Necessary and sufficient conditions for the well 1/(r(1 + r²)) to bind

In the continuum in three dimensions, H = −∇² − g v(r) (ħ = 1, mass ½), with v(r) = 1/(r(1 + r²)). For angular momenta ℓ = 0, 1, 3, 5, 6, 7 and 12, bound the coupling at which the first bound state appears.

Bounds and their coefficients are rounded outwards (lower bounds down, sufficient couplings up). The table of lower bounds and the errors come from the printed numbers.

With t = ln r and λ = ℓ + ½, a sector binds exactly when some w(t), which stands for √r times the radial function, has ∫(w′² + λ²w²) dt < g∫q w² dt, where q = r²v. Hölder's inequality and the sharp Sobolev inequality on the line then require g^p I(p) ≥ C(2λ)^(2p−1), with I(p) = ∫q^p dt and C = p^p Γ(p)²/((p − 1)^(p−1) Γ(2p)) (Glaser–Martin–Grosse–Thirring). p = 1 is Bargmann's condition.

I(1) = ∫ 1/(1 + r²) dr = π/2 ≈ 1.57080, so g ≥ 1.2732λ
I(5/4) = ∫ r^(1/4)/(1 + r²)^(5/4) dr ≈ 1.13517, so g ≥ 2.3297λ^(6/5)
I(3/2) = ∫ √r/(1 + r²)^(3/2) dr ≈ 0.847213, so g ≥ 2.8522λ^(4/3)
I(2) = ∫ r/(1 + r²)² dr = 1/2 = 0.5, so g ≥ 3.2659λ^(3/2)
I(3) = ∫ r²/(1 + r²)³ dr = π/16 ≈ 0.196350, so g ≥ 3.3222λ^(5/3)
I(4) = ∫ r³/(1 + r²)⁴ dr = 1/12 ≈ 0.0833333, so g ≥ 3.1936λ^(7/4)
I(6) = ∫ r⁵/(1 + r²)⁶ dr = 1/60 ≈ 0.0166667, so g ≥ 2.9520λ^(11/6)
p → ∞ is Hardy's bound. q peaks at r ≈ 1.00, where dq/dr = −(1 + r)(r − 1)/(1 + r²)² vanishes, and q ≤ 0.5 gives g ≥ 2λ².

The resulting lower bounds on g are:
ℓ | p = 1 | 5/4 | 3/2 | 2 | 3 | 4 | 6 | ∞
0 | 0.636 | 1.01 | 1.131 | 1.1546 | 1.04 | 0.949 | 0.828 | 0.500
1 | 1.90 | 3.78 | 4.89 | 5.99 | 6.529 | 6.492 | 6.20 | 4.50
3 | 4.45 | 10.4 | 15.1 | 21.3 | 26.8 | 28.60 | 29.347 | 24.5
5 | 7.00 | 18.0 | 27.6 | 42.1 | 56.9 | 63.0 | 67.21 | 60.5
6 | 8.27 | 22.0 | 34.5 | 54.1 | 75.2 | 84.5 | 91.2 | 84.5
7 | 9.54 | 26.1 | 41.8 | 67.0 | 95.4 | 108 | 118.6 | 112
12 | 15.9 | 48.2 | 82.7 | 144 | 223 | 265 | 302 | 312

As v never rises, the s wave also needs √g ∫√v dr ≥ π/2 (Calogero–Cohn), and ∫√v dr ≈ 3.70815 gives g ≥ 0.17.

Any trial w gives a sufficient coupling, the left side's integral over the right's. Calogero's has a kink at r = R, and the Sobolev optimizers are smooth.
ℓ = 0: √min(r/R, R/r) with R = 1 gives 1/0.69315, or 1.45. sech(ln(r)/2) gives (4/3)/1.14159, or 1.1680.
ℓ = 1: min(r/R, R/r)^(3/2) with R = 1 gives 3/0.30685, or 9.78. sech²(3 ln(r)/4) gives (24/5)/0.732571, or 6.5523.
ℓ = 3: min(r/R, R/r)^(7/2) with R = 1 gives 7/0.14019, or 50.0. sech⁵(7 ln(r)/10) gives (512/33)/0.528572, or 29.3530.
ℓ = 5: min(r/R, R/r)^(11/2) with R = 1 gives 11/0.090186, or 122.0. sech⁸(11 ln(r)/16) gives (32768/1105)/0.43499243, or 68.17199.
ℓ = 6: min(r/R, R/r)^(13/2) with R = 1 gives 13/0.076481, or 170.0. sech⁸(13 ln(r)/16) gives (32768/935)/0.374108, or 93.679.
ℓ = 7: min(r/R, R/r)^(15/2) with R = 1 gives 15/0.066377, or 226. sech⁸(15 ln(r)/16) gives (98304/2431)/0.327718, or 123.40.
ℓ = 12: min(r/R, R/r)^(25/2) with R = 1.1 gives 25/0.039757, or 629. sech⁸(25 ln(r)/16) gives (163840/2431)/0.201003, or 335.3.

A validated node count gives the true thresholds, and relative errors are measured from the middle of its interval. The table has them for the better upper bound and for the best finite p above. Its last columns share out the latter's loss, unless that is negligible, between the two inequalities, in the true state (uncertified).
ℓ | between | upper bound's error | p | its error | Hölder's share | Sobolev's
0 | 1.16285 and 1.16286 | 0.44% | 2 | 0.71% | 63% | 37%
1 | 6.54429 and 6.54430 | 0.12% | 3 | 0.23% | 65% | 35%
3 | 29.35143 and 29.35144 | 0.0053% | 6 | 0.015% | – | –
5 | 68.171692 and 68.171693 | 0.00044% | 6 | 1.4% | 55% | 45%
6 | 93.5834 and 93.5835 | 0.10% | 6 | 2.5% | 54% | 46%
7 | 122.995 and 122.996 | 0.33% | 6 | 3.6% | 54% | 46%
12 | 330.06 and 330.07 | 1.6% | 6 | 8.5% | 54% | 46%